Glauber dynamics of the Ising model with mixed couplings in a field on the ruby lattice 3.4.6.4

Every site of the ruby lattice 3.4.6.4 (each site has 2 hexagon bonds and 2 triangle bonds) has a spin + or −. A configuration's weight has a factor 5/6 per hexagon bond with equal spins, 3 per triangle bond with equal spins and 2 per +. At rate 1 each site is redrawn given the rest. Bound the generator's least nonzero decay rate Δ, for all large periodic systems whose sides are multiples of 6 cells.

All bounds and ranges are rounded outwards (lower limits down, upper ones up). The percentage width comes from the printed bounds.

Dobrushin's bound. A one-site difference between two coupled copies heals at rate 1. It spreads to a neighbour no faster than its influence, the total variation by which it changes that neighbour's law. So Δ ≥ 1 − Σ influence. Throughout, outside neighbours are treated as independent, even if shared or adjacent, which only adds cases. A site's law, as one neighbour (the partner) changes, with one row for each value of its odds:
other neighbours | odds +:− without the partner | P(+) if the partner is +, − | influence (decimals rounded up)
hexagon bond:
hexagon +, triangle ++ | 15:1 | 25/27, 18/19 | 11/513
hexagon +, triangle +− | 5:3 | 25/43, 2/3 | 11/129
hexagon +, triangle −− | 5:27 | 25/187, 2/11 | 9/187
hexagon −, triangle ++ | 108:5 | 18/19, 648/673 | 198/12787
hexagon −, triangle +− | 12:5 | 2/3, 72/97 | 22/291
hexagon −, triangle −− | 4:15 | 2/11, 8/33 | 2/33
triangle bond:
hexagon ++, triangle + | 25:6 | 25/27, 25/43 | 400/1161
hexagon ++, triangle − | 25:54 | 25/43, 25/187 | 3600/8041
hexagon +−, triangle + | 6:1 | 18/19, 2/3 | 16/57
hexagon +−, triangle − | 2:3 | 2/3, 2/11 | 16/33
hexagon −−, triangle + | 216:25 | 648/673, 72/97 | 0.2206
hexagon −−, triangle − | 24:25 | 72/97, 8/33 | 1600/3201
With the largest influences rounded up, 1 − (2·11/129 + 2·0.4999) is about −0.17, so it fails.

Pairs. Minus the generator is a sum H of projectors hₓ = 1 − (conditional average over site x), which commute unless adjacent, so H² ≥ H + Σ{h,h′} over bonds. Also {h,h′} ≥ −c(h + h′), with c the two sites' maximal correlation given the rest. The largest distinct values:
bond | their odds without each other | joint weights | c²
hexagon | 5:3, 5:3 | [[25,18], [18,9]] | 99²/(43·27·43·27) = 121/16641
triangle | 24:25, 24:25 | [[576,200], [200,625]] | 320000²/(776·825·776·825) = 0.24984
So the largest c on each bond equals the largest influence, and this gains nothing on Dobrushin.

The coefficient of h may depend on the other sites, which h leaves alone. An exact check shows {h,h′} + ah + a′h′ ≥ 0 with these a, listed by the site's odds without its partner, for partner +, −:
hexagon bond: 15:1 → 0.021, 0.031; 108:5 → 0.017, 0.021; 5:3 → 0.074, 0.106; 5:27 → 0.038, 0.05; 12:5 → 0.071, 0.092; 4:15 → 0.048, 0.064
triangle bond: 25:6 → 0.452, 0.264; 25:54 → 0.535, 0.435; 216:25 → 0.452, 0.142; 6:1 → 0.449, 0.2; 24:25 → 0.619, 0.409; 2:3 → 0.569, 0.424
Over its bonds, a site's a add up, for example, to 2·0.021 + 2·0.452 = 0.946 amid hexagon ++, triangle ++; 2·0.074 + 0.264 + 0.535 = 0.947 amid hexagon ++, triangle +−; 0.106 + 0.071 + 0.2 + 0.569 = 0.946 amid hexagon +−, triangle +−; 2·0.038 + 2·0.435 = 0.946 amid hexagon ++, triangle −−; 0.05 + 0.048 + 2·0.424 = 0.946 amid hexagon +−, triangle −−; 2·0.092 + 0.142 + 0.619 = 0.945 amid hexagon −−, triangle +−; 2·0.064 + 2·0.409 = 0.946 amid hexagon −−, triangle −−. The largest possible sum is 0.947, so Δ ≥ 0.053.

Clusters. A semidefinite program shares the products in H² among the bonds and the connected sets of k sites, so that each set's Σb{h,h′} + Σah is ≥ 0 for every boundary. Then Δ ≥ 1 − Σa, summed over the sets that contain a site.
k | shapes | boundary cases | Δ ≥ (each a constant) | Δ ≥ (each a depends on the neighbours) | unknowns in the latter | seconds
2 | 2 | 42 | fails (≈ −0.17) | 0.0559 | 24 | 0.06
3 | 3 | 259 | 0.0520 | 0.149 | 100 | 0.6
4 | 7 | 1645 | 0.106 | 0.159 | 273 | 20
Without the positive products of non-neighbours, k = 4 gives 0.154.

Upper bound. Δ ≤ ⟨H²⟩/⟨H⟩ for any test function. Take Σεₓuₓ, with u = 1, −1 on +, − and ε changing sign across hexagon bonds only. With dₓ = hₓuₓ, the ratio is 1 + 2Σ_bonds Re(ε*ε′)⟨dd′⟩/Σ_sites |ε|²⟨d²⟩. Each average lies between its extremes over all boundary conditions of a surrounding patch:
patch | ⟨d²⟩ | ⟨dd′⟩ hexagon | ⟨dd′⟩ triangle | Δ ≤
8 sites (0.02 s) | 0.303 to 0.414 | 0.0076 to 0.0145 | −0.162 to −0.087 | 0.543
10 sites (0.02 s) | 0.341 to 0.409 | 0.0082 to 0.0143 | −0.159 to −0.109 | 0.427
14 sites (0.04 s) | 0.353 to 0.405 | 0.0107 to 0.0138 | −0.154 to −0.138 | 0.266
20 sites (0.6 s) | 0.374 to 0.396 | 0.0111 to 0.0136 | −0.153 to −0.139 | 0.242
Per cell, the last is 1 + (−12·0.0111 − 12·0.139)/(6·0.396). So 0.159 ≤ Δ ≤ 0.242, a width of 34% of the upper bound.